Two-photon Rabi model with a Stark term and a Kerr term: seventh level of a sector

A doublet (σz = ±1, σ₊ = σ₋† = |↑⟩⟨↓|) couples to an untruncated oscillator a. In units of a's quantum,
H = a†a + 0.25σz − 0.25σz a†a + 0.5a†²a² + 0.6(a² + a†²)(σ₊ + σ₋).
Enclose the seventh-lowest eigenvalue E among the states that H connects to |0,↓⟩ (no quanta).

Bounds are rounded outwards (lower ones down, upper ones up). Gaps and percentage errors come from the printed numbers.

a²σ₊ annihilates |0,↓⟩, and a†²σ₊ and a†²σ₋ alternately generate |0,↓⟩, |2,↑⟩, |4,↓⟩, |6,↑⟩, |8,↓⟩, …. In this chain d(n) = ⟨n|H|n⟩ and β(n) = ⟨n−1|H|n⟩², counting sites from 0.
|4j,↓⟩: d(2j) = 4j − 0.25 + 0.25(4j) + 0.5(4j)(4j−1) = 8j² + 3j − 0.25, β(2j) = 0.36(4j)(4j−1).
|4j+2,↑⟩: d(2j+1) = (4j+2) + 0.25 − 0.25(4j+2) + 0.5(4j+2)(4j+1) = 8j² + 9j + 2.75, β(2j+1) = 0.36(4j+2)(4j+1).
Thus d = −0.25, 2.75, 10.75, 19.75, 37.75, 52.75, 80.75, 101.75, … and β = 0, 0.72, 4.32, 10.8, 20.16, 32.4, 47.52, 65.52, ….

For any weight q > 0, a link can lower the energy by at most qψ(n)² + (β/q)ψ(n−1)², by a completed square. So H ≥ diag R, with R(n) = d(n) − q(n) − β(n+1)/q(n+1) and q(0) = 0. For the tail, q(2j) = 3.2(4j) and q(2j+1) = 1.25(4j+2) give
R(2j) = 8j² + 3j − 0.25 − 3.2(4j) − 0.288(4j+1) = 8j² − 10.952j − 0.538,
R(2j+1) = 8j² + 9j + 2.75 − 1.25(4j+2) − 0.1125(4j+3) = 8j² + 3.55j − 0.0875.
Beyond site 9, R(n) ≥ R(10) = 144.702 ≥ x = 79.44, so there the pivots of H − x, eliminated inwards by p(n) = d(n) − x − β(n+1)/p(n+1), are at least q(n). From q(10) = 64, rounding down:
p(9): 87.31 − 136.8/64 → 85.172
p(8): 60.31 − 110.16/85.172 → 59.016
p(7): 22.31 − 86.4/59.016 → 20.845
p(6): 1.31 − 65.52/20.845 → −1.834
p(5): −26.69 + 47.52/1.834 → −0.78
p(4): −41.69 + 32.4/0.78 → −0.152
p(3): −59.69 + 20.16/0.152 → 72.941
p(2): −68.69 − 10.8/72.941 → −68.839
p(1): −76.69 + 4.32/68.839 → −76.628
p(0): −79.69 + 0.72/76.628 → −79.681
With six negative pivots, Sylvester's law of inertia allows at most six levels below x, so E ≥ 79.44.

Cutting the chain after site 9 can only raise each level (Ritz). At x = 79.442, rounding up:
p(9): 87.308 → 87.308
p(8): 60.308 − 110.16/87.308 → 59.047
p(7): 22.308 − 86.4/59.047 → 20.845
p(6): 1.308 − 65.52/20.845 → −1.835
p(5): −26.692 + 47.52/1.835 → −0.795
p(4): −41.692 + 32.4/0.795 → −0.937
p(3): −59.692 + 20.16/0.937 → −38.176
p(2): −68.692 + 10.8/38.176 → −68.409
p(1): −76.692 + 4.32/68.409 → −76.628
p(0): −79.692 + 0.72/76.628 → −79.682
Seven are negative, so E < 79.442.

Likewise, with more digits and enough sites to converge, for levels 1 to 8:
level | uncoupled | lower | upper
1 | −0.25 | −0.5028 | −0.5027
2 | 2.75 | 2.4519 | 2.4520
3 | 10.75 | 10.1244 | 10.1245
4 | 19.75 | 19.7900 | 19.7901
5 | 37.75 | 36.7829 | 36.7830
6 | 52.75 | 53.1322 | 53.1323
7 | 80.75 | 79.4410 | 79.4411
8 | 101.75 | 102.4743 | 102.4744
Levels 1 and 2 stay at least 2.95 apart.

Levels 6 to 8 have the mean spacing D ≈ 24.7. Each row is a separate certificate, whose pivots keep more digits than the worked ones.
last site kept | lower (pivots) | upper (chain cut there) | gap/D | time
6 | 78.88 | 82.40 | 0.14 | 4 ms
7 | 79.41 | 79.62 | 0.0085 | 4 ms
8 | 79.429 | 79.445 | 6.5e-4 | 4 ms
9 | 79.441012 | 79.441110 | 4.0e-6 | 5 ms
10 | 79.4410622 | 79.4410645 | 9.3e-8 | 4 ms
11 | 79.4410640617 | 79.4410640671 | 2.2e-10 | 5 ms

The uncertified eigenvector's largest weights are 81.5% on |12,↓⟩, 12.3% on |14,↑⟩ and 5.8% on |10,↑⟩, with ⟨a†a⟩ ≈ 12.1 and ⟨σz⟩ ≈ −0.639. Second-order perturbation theory about site 6 gives 80.75 + 47.52/28 − 65.52/21 ≈ 79.327, which is too low by 0.46% of D.